Closed-form bounds for a benzenoid C₃₀H₁₆ hydrocarbon of eight rings in the Hubbard model

The molecule is C₃₀H₁₆, with the SMILES c1ccc2c(c1)c1cccc3cc4c5ccccc5c5cccc6cc2c(c31)c4c65. Its 30 carbons, numbered in that order, have one π orbital each, and the 37 bonds are 1–2–3–4–5–6, 7–8–…–28, 29–30, 1–6, 4–26, 5–7, 7–28, 11–28, 13–29, 14–19, 20–30, 24–30 and 27–29. The Hamiltonian is H = −t Σ hᵢⱼ + U Σ nᵢ↑nᵢ↓, where hᵢⱼ = Σσ (c†ᵢσ cⱼσ + h.c.) hops along a bond. Here t = 1 and U = 3, so energies are in units of t.

We bracket E₀, the lowest energy of this finite lattice model with 30 π electrons, from the bond graph and its spectrum. Working figures are rounded, while bounds come from interval arithmetic.

Bounds are rounded outwards (lower ones down, upper ones up), and working figures to the nearest. Gaps and percentages come from the printed bounds, and a percentage after “at least” is rounded down.

The graph is bipartite, with the 15 atoms 1, 3, 5, 8, 10, 12, 14, 16, 18, 20, 22, 24, 26, 28 and 29 on one sublattice and 15 on the other, so by Lieb's theorem the ground state has spin 0. Its adjacency matrix A has no zero eigenvalues, and the eigenvalues are ±x, where y = x² solves y¹⁵ − 37y¹⁴ + 608y¹³ − … − 1296 = 0. So x = 2.6833, 2.3952, 2.1391, 2.0210, 1.8101, 1.5944, 1.4347, 1.2996, 1.2187, 1.1921, 1, 0.8325, 0.7548, 0.7336 and 0.3595. Dropping the repulsion gives E₀ ≥ −2Σx ≥ −42.938.

At half filling the repulsion equals 1.5Σ(nᵢ − 1)². Shared equally among each atom's bonds, it leaves 37 dimers, whose lowest states are singlets at w/2 − √(w²/4 + 4), with w the mean of 3/degree over the two ends.

degrees | bonds | w | energy ≥
2 and 2 | 10 | 3/2 | −1.3861
2 and 3 | 12 | 5/4 | −1.4704
3 and 3 | 15 | 1 | −1.5616

These add up to −54.9298, worse than dropping the repulsion. Give each atom all of its repulsion and half of each hop. Its d neighbours act as one orbital with hopping √d/2, so that star's lowest energy is 0.75 − √(0.5625 + d). With 16 of degree 2 and 14 of degree 3, E₀ ≥ −16×0.8508 − 14×1.1375 = −29.5378.

Langer and Mattis's bound splits H − 22.5 by spin, into two copies of Tσ + 0.75Σsᵢ(nᵢσ − ½), where Tσ is one spin's hopping and sᵢ = 2nᵢ,−σ − 1 = ±1 is conserved. With s the diagonal matrix of those signs, each is at least −½tr√(A² + 0.5625 − 0.75(As + sA)). Changing sign on one sublattice reverses only the last term, so by concavity it can be dropped:
E₀ ≥ 22.5 − tr√(A² + 0.5625) ≈ 22.5 − 2(2.7861 + 2.5099 + 2.2668 + 2.1557 + 1.9593 + 1.7620 + 1.6189 + 1.5005 + 1.4310 + 1.4084 + 1.2500 + 1.1205 + 1.0641 + 1.0491 + 0.8317) = −26.9280, and the certified bound is E₀ ≥ −26.929.

For upper bounds, let the two spins fill the negative levels of −A with opposite staggered potentials ±Δ. At Δ = 0.8, with ω = √(x² + Δ²), each eigenvalue ±x contributes −x²/ω to the hopping energy and Δ/ω to the total staggered moment.

x | eigenvalues | ω | x²/ω | Δ/ω
2.6833 | 2 | 2.8000 | 2.5715 | 0.2857
2.3952 | 2 | 2.5253 | 2.2718 | 0.3168
2.1391 | 2 | 2.2838 | 2.0036 | 0.3503
2.0210 | 2 | 2.1736 | 1.8791 | 0.3681
1.8101 | 2 | 1.9790 | 1.6556 | 0.4042
1.5944 | 2 | 1.7838 | 1.4251 | 0.4485
1.4347 | 2 | 1.6427 | 1.2530 | 0.4870
1.2996 | 2 | 1.5261 | 1.1067 | 0.5242
1.2187 | 2 | 1.4578 | 1.0188 | 0.5488
1.1921 | 2 | 1.4357 | 0.9898 | 0.5572
1.0000 | 2 | 1.2806 | 0.7809 | 0.6247
0.8325 | 2 | 1.1546 | 0.6003 | 0.6929
0.7548 | 2 | 1.0999 | 0.5180 | 0.7273
0.7336 | 2 | 1.0854 | 0.4958 | 0.7371
0.3595 | 2 | 0.8771 | 0.1473 | 0.9121

The hopping energy is −37.4346, and the moment per atom is m = 0.53233. Each atom's double occupancy is (1 − mᵢ²)/4, and uneven moments only lower the total, so this spin-density wave's repulsion is at most 22.5(1 − m²) ≈ 16.1241, and E₀ ≤ −21.310. A self-consistent unrestricted determinant reaches −21.361, with |n↑ − n↓| = 0.62 (12, 25), 0.60 (10, 23), 0.59 (8, 21), 0.58 (3, 6, 15, 18), 0.56 (1, 2, 9, 16, 17, 22), 0.48 (13, 26), 0.47 (4, 5, 7, 14, 19, 20) and 0.46 (11, 24, 27, 28, 29, 30) on the atoms in brackets.

The free determinant Φ can also be mixed with Σ(nᵢ↑ − ½)(nᵢ↓ − ½)Φ. Φ's bond orders pᵢⱼ = (sign A)ᵢⱼ are 0.641 (1–2), 0.686 (1–6), 0.686 (2–3), 0.607 (3–4), 0.564 (4–5), 0.420 (4–26), 0.607 (5–6), 0.421 (5–7), 0.633 (7–8), 0.535 (7–28), 0.639 (8–9), 0.697 (9–10), 0.564 (10–11), 0.547 (11–12), 0.518 (11–28), 0.672 (12–13), 0.497 (13–29), 0.524 (27–28) and 0.556 (27–29) up to symmetry. Before rounding, they have Σp⁴ = 4.797 over all pairs and Σp³ = 7.654 over bonds. By Wick's theorem the new state has norm² v = (30 + 2×4.797)/16 = 2.475, and lies (42.937 + 2×7.654)/(4v) = 5.883 above Φ. This two-state mixture has about −20.437 + 2.9415 − √(2.9415² + 9v), and gives E₀ ≤ −23.056.

A product of singlets puts the six-electron ground state on the hexagons {1, 2, 3, 4, 5, 6}, {7, 8, 9, 10, 11, 28}, {14, 15, 16, 17, 18, 19} and {20, 21, 22, 23, 24, 30} (at most −4.4333 each) and the two-electron one on 12–13, 25–26 and 27–29 (1.5 − √6.25 = −1.0000 each). The other 10 bonds average to zero, so E₀ ≤ −20.733.

With the two-state mixture, −26.929 ≤ E₀ ≤ −23.056, a gap of 17% of that state's binding energy from separate atoms. A matrix-product state of bond dimension 200 reaches −24.555, so at least 38% of that gap is on the upper side. Redoing the closed-form constructions at other U, with Δ retuned (to 0, the free determinant, for U ≤ 2), gives:

U | E₀ ≥ | ≤ spin-density wave | ≤ two-state mixture | ≤ product of singlets | gap to the best of these
0.5 | −39.401 | −39.187 | −39.290 | −34.397 | 0.28%
1 | −36.269 | −35.437 | −35.831 | −31.089 | 1.2%
2 | −31.048 | −27.937 | −29.302 | −25.345 | 6.0%
4 | −23.636 | −16.909 | −16.941 | −17.160 | 38%
8 | −15.427 | −9.022 | 7.081 | −9.608 | 61%
16 | −8.733 | −4.595 | 54.664 | −4.979 | 75%